The order of the low levels of He₂H³⁺ (line with spacings R and 2R, R = 1.25 bohr)

Two electrons move in the continuum around fixed nuclei: He(1), He(2) and H lie on a line in that order, with spacings R and 2R, where R = 1.25. In atomic units Ĥ = h₁ + h₂ + 1/r₁₂, with h = −∇²/2 − 2/r_He(1) − 2/r_He(2) − 1/r_H. Energies omit the nuclear repulsion, 4/1.25 + 2/2.5 + 2/3.75 ≈ 4.533. The point group is C∞v, of whose rotations about the z axis only multiples of 45° are used to sort the states. Levels are numbered 1¹Σ⁺, 2¹Σ⁺, … in each sector. How much of their order can be proved?

Bounds are rounded outwards (lower ones down, upper ones up). Gaps come from the printed numbers.

The states of h below −0.6 are counted by the eigenvalues above 1 of its Birman–Schwinger kernel. Expanding that in 1950 Sturmians, with a bound on the rest, shows that eigenvalue number 31 is at most 0.968, so there are only 30: 10×σ + 6×π + 3×δ + φ. Gaussian orbitals |i⟩ approximate those, and 4×σ + 2×π more allow for correlation. Bounds on their residuals prove h ≥ Σ eᵢ|i⟩⟨i| − 0.6(1 − P), where P projects on all 38. These are the main ones used below, with their radius about the centre of charge, their mean inverse distance from each kind of centre (which shows where they sit) and their e:

orbital | √⟨r²⟩ | ⟨1/r_He(1)⟩ | ⟨1/r_He(2)⟩ | ⟨1/r_H⟩ | e
1σ | 1.03 | 1.44 | 1.59 | 0.33 | −4.307
2σ | 1.30 | 1.52 | 1.38 | 0.35 | −3.113
1π | 1.75 | 0.69 | 0.73 | 0.32 | −1.940
3σ | 2.33 | 0.38 | 0.60 | 0.93 | −1.889
4σ | 2.6 | 0.58 | 0.50 | 0.45 | −1.531
2π | 2.6 | 0.46 | 0.47 | 0.39 | −1.264
5σ | 2.9 | 0.56 | 0.53 | 0.26 | −1.247

Without repulsion a configuration has its bare energy, the sum of its e. A state with an electron outside P is only known to lie above −4.307 − 0.6 = −4.907, a ceiling on every bound from these orbitals. Bazley's projection restores part of the repulsion: by Cauchy–Schwarz, 1/r₁₂ is at least the operator that is (Q r₁₂ Q)⁻¹ on a set Q of configurations and 0 elsewhere, so that replacement lowers every level. Here Q holds all 1444 products, and the true Ĥ in the same space gives upper bounds (43 s). Each gap is relative to the level's distance below the one-electron ion at −4.306.

level | leading configuration (uncertified) | its bare energy | lower | upper | gap
1¹Σ⁺ | (1σ)² 96% | −4.307 − 4.307 = −8.614 | −7.591 | −7.535 | 1.7%
1³Σ⁺ | 1σ 2σ 99% | −4.307 − 3.113 = −7.420 | −6.735 | −6.721 | 0.58%
2¹Σ⁺ | 1σ 2σ 89% | −4.307 − 3.113 = −7.420 | −6.304 | −6.216 | 4.6%
2³Σ⁺ | 1σ 3σ 96% | −4.307 − 1.889 = −6.196 | −5.797 | −5.788 | 0.61%
3¹Σ⁺ | 1σ 3σ 86% | −4.307 − 1.889 = −6.196 | −5.755 | −5.730 | 1.8%
1³Π | 1σ 1π 96% | −4.307 − 1.940 = −6.247 | −5.662 | −5.647 | 1.1%
1¹Π | 1σ 1π 91% | −4.307 − 1.940 = −6.247 | −5.589 | −5.557 | 2.6%
4¹Σ⁺ | 1σ 4σ 59% | −4.307 − 1.531 = −5.838 | −5.404 | −5.379 | 2.3%
3³Σ⁺ | 1σ 4σ 95% | −4.307 − 1.531 = −5.838 | −5.403 | −5.392 | 1.0%
5¹Σ⁺ | (2σ)² 52% | −3.113 − 3.113 = −6.226 | −5.336 | −5.274 | 6.4%
2³Π | 1σ 2π 90% | −4.307 − 1.264 = −5.571 | −5.174 | −5.161 | 1.5%
2¹Π | 1σ 2π 88% | −4.307 − 1.264 = −5.571 | −5.168 | −5.152 | 1.9%
4³Σ⁺ | 1σ 5σ 87% | −4.307 − 1.247 = −5.554 | −5.144 | −5.131 | 1.6%

The same calculation puts every other level at −5.119 or above, so exactly 5·1 + 2·2 + 4·3 + 2·6 = 33 states lie lower, counting each level's spin and spatial degeneracy. The proved order is 1¹Σ⁺ < 1³Σ⁺ < 2¹Σ⁺ < 2³Σ⁺ < 3¹Σ⁺ < 1³Π < 1¹Π < {4¹Σ⁺, 3³Σ⁺} < 5¹Σ⁺ < {2³Π, 2¹Π} < 4³Σ⁺, with overlapping enclosures in braces. Repulsion puts 3³Σ⁺ below 5¹Σ⁺, although 1σ 4σ starts 0.388 above (2σ)².

Separate Temple–Lehmann bounds with correlated Gaussians narrow 1¹Σ⁺ to [−7.5404908, −7.5404774], 1³Σ⁺ to [−6.7221684, −6.7221295] and 1³Π to [−5.650018, −5.649686].

Where one configuration makes up at least half of both a triplet and a singlet of the same symmetry, the best of these enclosures test Hund's rule. The means are those of the pure configuration in each spin:

configuration | levels | ⟨r₁₂⟩ | ⟨1/r₁₂⟩ | singlet − triplet | lower level
1σ 2σ | 1³Σ⁺, 2¹Σ⁺ | 1.59, 1.01 | 0.718, 1.35 | [0.4181295, 0.5061684] | triplet
1σ 3σ | 2³Σ⁺, 3¹Σ⁺ | 2.71, 2.68 | 0.430, 0.495 | [0.033, 0.067] | triplet
1σ 1π | 1³Π, 1¹Π | 1.85, 1.66 | 0.633, 0.781 | [0.060686, 0.093018] | triplet
1σ 4σ | 3³Σ⁺, 4¹Σ⁺ | 2.52, 2.50 | 0.464, 0.530 | [−0.012, 0.024] | undecided
1σ 2π | 2³Π, 2¹Π | 2.66, 2.65 | 0.448, 0.470 | [−0.007, 0.022] | undecided